At which order in the interaction does each density-matrix bound fail? Sulfur dioxide (SO₂), (12e, 9o)

The model geometry is C2v, with these bond lengths in Å: each S–O 1.45. Angle: O1–S–O2 119°. H is the Coulomb Hamiltonian of 12 electrons in the 9 active orbitals of a ¹A₁ CASSCF/cc-pVDZ solution, with 10 inner orbitals (6 a₁, 1 b₁, 3 b₂) kept full. The orbitals listed are the canonical Hartree–Fock orbitals of this H. This finite model is defined by its integrals in double precision, and its lower bounds say nothing about the continuum.

Orbitals (C2v labels; main atomic weights):
1 (a₁): σ(S–O); O 2p 60%, S 3p 33%
2 (b₂): σ(S–O); O 2p 68%, S 3p 28%
3 (b₁): π(S–O); O 2p 53%, S 3p 46%
4 (b₂): nonbonding; O 2p 98%
5 (a₁): in-plane π*(S–O); O 2p 79%, S 3s 9%
6 (a₂): nonbonding π; O 2p 98%
7 (b₁): π*(S–O); S 3p 53%, O 2p 45%
8 (a₁): σ*(S–O); S 3p 35%, O 2p 31%
9 (b₂): σ*(S–O); S 3p 58%, O 2p 23%

The determinant Φ with occupations |222222000⟩ lies at −547.1705 hartree. E is H's lowest singlet eigenvalue, in millihartree (mEh) from there, and −E will be called the correlation energy. Now let F be Φ's Fock operator and H(λ) = F + λ(H − F), with integrals again in double precision. E(λ) is its lowest singlet eigenvalue minus ⟨Φ|H(λ)|Φ⟩. How do the lower bounds on E(λ)/λ² depend on λ?

Energy bounds are rounded outwards (lower ones down, upper ones up). The gaps and percentages that follow come from the printed numbers.

⟨H⟩ is linear in the one- and two-electron density matrices (the moments), so its minimum under conditions that every state obeys is a lower bound, here certified in interval arithmetic. The minimizing moments are called the optimum. With annihilators a, occupations n = a†a and their total N, ⟨B†B⟩ ≥ 0 for any linear combination B of monomials aa (D), a†a† (Q) or a†a (G). For aaa (T1) or a†aa (T2), the three-electron terms cancel in ⟨B†B + BB†⟩ ≥ 0. The moments are spin-invariant, and obey the sum rules ⟨X(N − 12)⟩ = ⟨XS_z⟩ = 0 for X = 1 or a†a.

The orbital energies are −848, −844, −649, −520, −513, −489, 121, 463, 538 mEh. As λ → 0, E/λ² tends to the MP2 energy. In it, moving electrons i,j → a,b gives −c(x² + y² − xy)/Δ, with the repulsion integrals x = (i,a|j,b) and y = (i,b|j,a), the rise Δ in orbital energies, and c = 1, 2 or 4 orderings of the indices. The largest terms are:
4,6 → 7,8: (4,7|6,8) = 8 and (4,8|6,7) = 92, so −4×(8² + 92² − 8×92)/1593 = −19.6
5,6 → 7,9: (5,7|6,9) = 6 and (5,9|6,7) = 92, so −4×(6² + 92² − 6×92)/1661 = −19.1
6,6 → 7,7: (6,7|6,7) = 151, so −151²/1220 = −18.7
2,6 → 7,8: (2,7|6,8) = −7 and (2,8|6,7) = −74, so −4×(7² + 74² − 7×74)/1917 = −10.4
1,3 → 7,8: (1,7|3,8) = −16 and (1,8|3,7) = −77, so −4×(16² + 77² − 16×77)/2081 = −9.5
2,3 → 7,9: (2,7|3,9) = −10 and (2,9|3,7) = −73, so −4×(10² + 73² − 10×73)/2152 = −8.7
4,5 → 8,9: (4,8|5,9) = 62 and (4,9|5,8) = 3, so −4×(62² + 3² − 62×3)/2034 = −7.2
From unrounded integrals, all terms add up to −139.75 (uncertified).

Bounds on E/λ², from above by the numerically exact full-CI state Ψ, with each gap as a share of that correlation energy. Pauli caps each spin orbital at one electron, and – was not solved.
λ | weight of Φ | upper | D+Pauli | DQ | DG | DQG | DQG+T1 | DQG+T1+T2
1/32 | 0.99992 | −139.425 | −322142 (230950%) | −638 (358%) | −160.2 (15%) | −142.33 (2.1%) | −141.136 (1.2%) | –
1/16 | 0.99970 | −139.144 | −164022 (117779%) | −637 (358%) | −160.4 (15%) | −142.14 (2.2%) | −140.937 (1.3%) | –
1/8 | 0.9988 | −138.7112 | −84877 (61090%) | −638 (360%) | −161.0 (16%) | −141.97 (2.3%) | −140.73 (1.5%) | −138.7147 (0.0025%)
1/4 | 0.9952 | −138.3022 | −44956 (32406%) | −644 (366%) | −162.9 (18%) | −142.24 (2.8%) | −140.94 (1.9%) | −138.3196 (0.013%)
1/2 | 0.9799 | −139.0194 | −24376 (17434%) | −681 (390%) | −168.4 (21%) | −144.91 (4.2%) | −143.45 (3.2%) | −139.1140 (0.068%)
1 | 0.906 | −145.472 | −13326 (9061%) | −912 (527%) | −187.0 (29%) | −157.92 (8.6%) | −156.10 (7.3%) | −146.182 (0.49%)
2 | 0.149 | −187.91 | −7156 (3708%) | −1299 (591%) | −288.3 (53%) | −230.1 (22%) | −225.9 (20%) | −203.87 (8.5%)
−1/2 | 0.9744 | −154.6995 | −35006 (22528%) | −706 (356%) | −178.1 (15%) | −160.41 (3.7%) | −158.97 (2.8%) | −154.8412 (0.092%)
−1 | 0.695 | −240.17 | −18909 (7773%) | −885 (268%) | −297.2 (24%) | −280.5 (17%) | −277.0 (15%) | −243.87 (1.5%)
seconds at λ = 1 | – | – | 0.06 | 0.08 | 0.1 | 0.1 | 0.4 | 3.5

If a gap in E goes as λᵖ, then doubling λ multiplies the gap in E/λ² by 2ᵖ⁻².
conditions | λ | p
D+Pauli | 1/32 to 1/16 | 2 + log₂(163882.856/322002.575) = 1.0
DQ | 1/32 to 1/16 | 2 + log₂(497.856/498.575) = 2.0
DG | 1/32 to 1/16 | 2 + log₂(21.256/20.775) = 2.0
DQG | 1/32 to 1/16 | 2 + log₂(2.996/2.905) = 2.0
DQG+T1 | 1/32 to 1/16 | 2 + log₂(1.793/1.711) = 2.1
DQG+T1+T2 | 1/8 to 1/4 | 2 + log₂(0.0174/0.0035) = 4.3
To judge by these couplings: D+Pauli fails already at first order; DQ, DG, DQG and DQG+T1 get the second-order (MP2) term wrong; DQG+T1+T2 has an error that falls much faster than λ².

An eigenvalue is the least value of a condition's mean square over B with coefficients of norm 1. These are uncertified, like the moments below (– if above −10⁻⁵).
λ | 1/8 | 1/4 | 1/2 | 1 | 2 | −1/2 | −1
G at the DQ optimum | −0.030 | −0.12 | −0.44 | −1.6 | −2.0 | −0.39 | −1.2
T1 at the DQG optimum | −0.00003 | −0.00014 | −0.00072 | −0.0051 | −0.056 | −0.00065 | −0.0088
T2 at the DQG optimum | −0.00004 | −0.00020 | −0.0010 | −0.0079 | −0.075 | −0.00079 | −0.029

At λ = 1/4, the DQ optimum violates G, for example on orbitals 8, 9 [σ*(S–O)]. For B = a†₈↑a₉↑, B†B = (1−n₈↑)n₉↑ = n₉↑ − n₈↑n₉↑ has the mean 0.001 in Ψ, but −0.003 in that optimum.

At λ = 1/4, the DQG optimum violates T1, for example on orbitals 1, 2 [σ(S–O)], 4 [nonbonding] and 8 [σ*(S–O)]. Take B₁ = a₈↑a₂↑a₁↑ and B₂ = a₈↑a₄↑a₁↑ (braces are anticommutators).
rounded mean of | Ψ | DQG
{B₁†, B₁} = n₁↑n₂↑n₈↑ + (1−n₁↑)(1−n₂↑)(1−n₈↑) = 1 − n₁↑ − n₂↑ − n₈↑ + n₁↑n₂↑ + n₁↑n₈↑ + n₂↑n₈↑ | 0.000662 | 0.000560
{B₂†, B₂} = n₁↑n₄↑n₈↑ + (1−n₁↑)(1−n₄↑)(1−n₈↑) | 0.000346 | 0.000294
{B₁†, B₂} = [n₁↑n₈↑ − (1−n₁↑)(1−n₈↑)]a†₂↑a₄↑ = −(1 − n₁↑ − n₈↑)a†₂↑a₄↑ | 0.000441 | 0.000418
In the last column the cross term's size exceeds the Cauchy–Schwarz limit √(0.000560×0.000294) = 0.000406. For B = 2B₁ − 3B₂, ⟨B†B + BB†⟩ = 4×0.000560 + 9×0.000294 − 12×0.000418 = −0.000130, against 0.000470 in Ψ.

At λ = 1/4, the DQG optimum violates T2, for example on orbitals 3 [π(S–O)], 6 [nonbonding π] and 7 [π*(S–O)]. Take B₁ = a†₃↓a₇↑a₃↑ and B₂ = a†₆↓a₇↑a₆↑.
rounded mean of | Ψ | DQG
{B₁†, B₁} = n₃↑(1−n₃↓)n₇↑ + (1−n₃↑)n₃↓(1−n₇↑) = n₃↓ − n₃↑n₃↓ + n₃↑n₇↑ − n₃↓n₇↑ | 0.000020 | 0.000015
{B₂†, B₂} = n₆↑(1−n₆↓)n₇↑ + (1−n₆↑)n₆↓(1−n₇↑) | 0.000014 | −0.000004
{B₁†, B₂} = [n₇↑ + (1−n₇↑)]a†₃↑a†₆↓a₆↑a₃↓ = a†₃↑a†₆↓a₆↑a₃↓ | −0.000005 | −0.000023
The last column's −0.000004 for B₂ is already impossible, and the cross term makes it worse. For B = B₁ + B₂, ⟨B†B + BB†⟩ = 0.000015 − 0.000004 − 2×0.000023 = −0.000035, against 0.000024 in Ψ.

At λ = 2, the DQ optimum violates G, for example on orbitals 3 [π(S–O)], 6 [nonbonding π] and 7 [π*(S–O)]. Take B₁ = a†₆↑a₇↑ and B₂ = a†₆↑a₃↑.
rounded mean of | Ψ | DQ
B₁†B₁ = (1−n₆↑)n₇↑ = n₇↑ − n₆↑n₇↑ | 0.245 | 0.028
B₂†B₂ = n₃↑(1−n₆↑) = n₃↑ − n₃↑n₆↑ | 0.258 | 0.014
B₁†B₂ = (1 − n₆↑)a†₇↑a₃↑ | −0.006 | −0.479
In the last column the cross term's size exceeds the Cauchy–Schwarz limit √(0.028×0.014) = 0.020. For B = B₁ + B₂, ⟨B†B⟩ = 0.028 + 0.014 − 2×0.479 = −0.916, against 0.491 in Ψ.

At λ = −1, the DG optimum violates Q, for example on orbitals 1, 2 [σ(S–O)], 4 [nonbonding] and 5 [in-plane π*(S–O)]. Take B₁ = a†₄↑a†₅↑ and B₂ = a†₁↑a†₂↑.
rounded mean of | Ψ | DG
B₁†B₁ = (1−n₄↑)(1−n₅↑) = 1 − n₄↑ − n₅↑ + n₄↑n₅↑ | 0.009 | 0.004
B₂†B₂ = (1−n₁↑)(1−n₂↑) = 1 − n₁↑ − n₂↑ + n₁↑n₂↑ | 0.001 | −0.001
B₁†B₂ = a₅↑a₄↑a†₁↑a†₂↑ = a†₁↑a†₂↑a₅↑a₄↑ | 0.003 | 0.010
The last column's −0.001 for B₂ is already impossible, and the cross term makes it worse. For B = B₁ − B₂, ⟨B†B⟩ = 0.004 − 0.001 − 2×0.010 = −0.017, against 0.004 in Ψ.

The DQ gap is 18 times the DG gap with repulsion (λ = 1), and 11 times it with attraction (λ = −1).